Moment hierarchy for the spin-1 Heisenberg model on a four-coordinated tetragonal net, J = (1, 1, 1)

Spins 1 sit on an infinite four-coordinated tetragonal net. Its 3D cell has four sites (A1 to A4), and A3(0,1,−1) is A3 shifted by (0,1,−1) cells. Each cell's eight bonds form three symmetry classes:
class 1, J₁ = 1: A1–A3(0,1,−1), A1–A4, A2–A3, A2–A4(0,−1,−1) (making chains)
class 2, J₂ = 1: A1–A2, A3–A4(1,−1,0) (making dimers)
class 3, J₃ = 1: A1–A2(1,0,0), A3–A4(1,0,0) (making dimers)
H = Σ J Sᵢ·Sⱼ counts each bond once, with ħ = 1. Bound the ground-state energy per site, e.

Bounds and proved ranges are rounded outwards (lower ends down, upper ends up), and a tiny safety margin can shift even round values. Gaps and percentages come from the printed numbers.

Let c₁, c₂, c₃ be the means of ⟨S·S⟩ over each class. Then e = c₁ + 0.5 c₂ + 0.5 c₃. Squares give a first bound. Their four-spin terms cancel by S×S = iS, and an unbonded pair is given its extreme S·S.
Let S be A1's spin, and L₁ the sum over A3(0,1,−1), A4, L₂ the spin of A2 and L₃ the spin of A2(1,0,0). For U = −5S − L₁ − L₂ − L₃ + iS×(L₁ + L₂ + L₃) and V = 5 + S·(L₁ + L₂ + L₃),
  0 ≤ U†·U + V² = 75 + 27S·L₁ + 27S·L₂ + 27S·L₃ + 3L₁² + 6L₁·L₂ + 6L₁·L₃ + 3L₂² + 6L₂·L₃ + 3L₃².
On average S·L₁ = 2c₁, S·L₂ = c₂, S·L₃ = c₃, L₁² ≤ 6, L₁·L₂ ≤ 2, L₁·L₃ ≤ 2, L₂² = 2, L₂·L₃ ≤ 1 and L₃² = 2, so 54c₁ + 27c₂ + 27c₃ ≥ −135.
Multiplying by 1/54 gives e ≥ −2.5000.

Any state bounds e from above. These repeat a unit along the given cell vectors, perhaps with commuting or disjoint gates on top, so that interval arithmetic can evaluate them on the infinite lattice.
optimized unit | repeated by | e ≤
eight unentangled spins | (1,0,0) (0,1,0) (0,0,2) | −2 + 10⁻⁶
eight spins with 16 commuting gates exp(−iθSᶻSᶻ), one a bond, in local axes | (1,0,0) (0,1,0) (0,0,2) | −2.2649
one 10-site and one 6-site cluster | (1,1,0) (1,0,−2) (1,−1,0) | −2.1447
one 10-site and one 6-site cluster joined by five 3-site gates | (1,1,0) (1,0,−2) (1,−1,0) | −2.2379

The matrix ⟨P†Q⟩ over any list of operators is positive semidefinite in every state. A ground state averaged over symmetries keeps its energy, so entries can be equated under translations and 4 point operations, and many vanish or coincide by spin symmetries and time reversal. Optimizing over the remaining entries, or moments, is a semidefinite program, whose dual certificate is verified in interval arithmetic. The list is centred on A1, with 1 included, and reach is the sum of an operator's sites' distances from the centre, in bonds. For example, with A1, A4, A2 as sites 0 to 2, the matrix's real part, summed over components, includes
P \ Q | S₀ | S₁ | S₂ | iS₀×S₁ | iS₀×S₂
S₀ | 2 | c₁ | c₂ | −c₁ | −c₂
S₁ | c₁ | 2 | ⟨S₁·S₂⟩ | c₁ | 0
S₂ | c₂ | ⟨S₁·S₂⟩ | 2 | 0 | c₂
iS₀×S₁ | −c₁ | c₁ | 0 | 4 − c₁ − ⟨(S₀·S₁)²⟩ | 2⟨S₁·S₂⟩ − Re⟨(S₀·S₁)(S₀·S₂)⟩
iS₀×S₂ | −c₂ | 0 | c₂ | 2⟨S₁·S₂⟩ − Re⟨(S₀·S₁)(S₀·S₂)⟩ | 4 − c₂ − ⟨(S₀·S₂)²⟩

rung | operators added (how many) | moments | e ≥ | relative gap to −2.2649 | uncertified c₁, c₂, c₃ | seconds
1 | Sᵢ to reach 1 (5) | 9 | −4.0001 | 77% | −2.00, −2.00, −2.00 | <0.1
2 | Sᵢ to reach 2 (17) | 67 | −4.0001 | 77% | −2.00, −2.00, −2.00 | <0.1
3 | Sᵢ·Sⱼ on bonds to reach 3 (16) | 150 | −4.0001 | 77% | −2.00, −2.00, −2.00 | <0.1
4 | Sᵢ×Sⱼ on bonds to reach 3 (16) | 298 | −2.4743 | 9.2% | −1.24, −1.24, −1.24 | <0.1
5 | rank-2 SᵢSⱼ on bonds to reach 3 (16) | 298 | −2.4743 | 9.2% | −1.24, −1.24, −1.24 | 0.1
6 | products of spins two steps apart to reach 2 (54) | 964 | −2.3738 | 4.8% | −1.19, −1.19, −1.19 | 0.6
7 | three-spin products to reach 2 (24) | 1012 | −2.3692 | 4.6% | −1.18, −1.18, −1.18 | 0.7
8 | Sᵢ to reach 3 (50); Sᵢ×Sⱼ on bonds to reach 5 (52); three-spin products to reach 3 (72) | 4489 | −2.3394 | 3.3% | −1.17, −1.17, −1.17 | 27
Rank 2 is the symmetric traceless part of the tensor product, and pairs two steps apart get all three products. Three-spin products live on connected triples, as Sᵢ(Sⱼ·Sₖ) and Sᵢ·(Sⱼ×Sₖ). The levels of a two-arm star require 2c₁ ≥ −3, but rungs 1, 2 and 3 have −4.00, −4.00 and −4.00. Rung 4 has −2.48.

Starting from rung 7's −2.3692, each group of operators is either dropped or extended by one shell, and the extensions' gains were used to choose rung 8:
operators | e ≥ if dropped | next reach (how many) | moments | e ≥ if extended
Sᵢ | −2.5143 | 3 (50) | 1454 | −2.3579
Sᵢ·Sⱼ on bonds | −2.3904 | 5 (52) | 1826 | −2.3689
Sᵢ×Sⱼ on bonds | −2.4472 | 5 (52) | 2640 | −2.3615
rank-2 SᵢSⱼ on bonds | −2.3692 | not run | – | –
products of spins two steps apart | −2.4332 | not run | – | –
three-spin products | −2.3738 | 3 (72) | 1615 | −2.3592
Dropping Sᵢ costs most, 0.1451 or 139% of that rung's gap. Of the extensions that were run, that of Sᵢ gains most, 0.0113 or 11% of that rung's gap.

Rung 8 raises the −2.5000 worked out above to −2.3394, with a separate certificate that isn't printed. So −2.3394 ≤ e ≤ −2.2649, which is 0.2649 to 0.3394 below the unentangled state's −2. Quantum Monte Carlo on 864 sites at temperature 1/20 gives an uncertified −2.3007 ± 0.0005, 52% of the way from the lower bound to the upper. Minimizing and maximizing a mean under rung 7 and e ≤ −2.2649 bounds it too.
symmetry-averaged mean | rung 8, uncertified | best trial state | proved range
c₁ | −1.169 | −1.132 | −1.350 to −0.915
c₂ | −1.171 | −1.132 | −1.511 to −0.759
c₃ | −1.171 | −1.132 | −1.511 to −0.759
S·S on A1–A3 (2 steps) | 0.878 | not run | ≥ 0.477
S·S on A1–A1(1,0,0) (2 steps) | 0.878 | not run | ≥ 0.462
S·S on A1–A3(0,0,−1) (3 steps) | −0.867 | not run | −1.237 to −0.274
S·S on A1–A2(1,1,0) (3 steps) | −0.853 | not run | not run
S·S on A1–A3(0,1,0) (4 steps) | 0.863 | not run | not run

At other values of J₃, rung 7 and a state with commuting gates, its repeating unit and angles chosen afresh for each row, give these bounds, beside the rung's uncertified means:
J₃ | e ≥ | e ≤ | relative gap | c₁ | c₂ | c₃ | S·S on A1–A3
0.25 | −1.9820 | −1.8787 | 5.5% | −1.25 | −1.25 | −0.84 | 0.89
0.5 | −2.0965 | −1.9982 | 4.9% | −1.23 | −1.23 | −0.98 | 0.90
0.75 | −2.2266 | −2.1273 | 4.7% | −1.21 | −1.21 | −1.09 | 0.90
1.25 | −2.5221 | −2.4101 | 4.6% | −1.16 | −1.16 | −1.26 | 0.89
1.5 | −2.6839 | −2.5620 | 4.8% | −1.13 | −1.13 | −1.33 | 0.87
2 | −3.0291 | −2.8827 | 5.1% | −1.06 | −1.06 | −1.43 | 0.84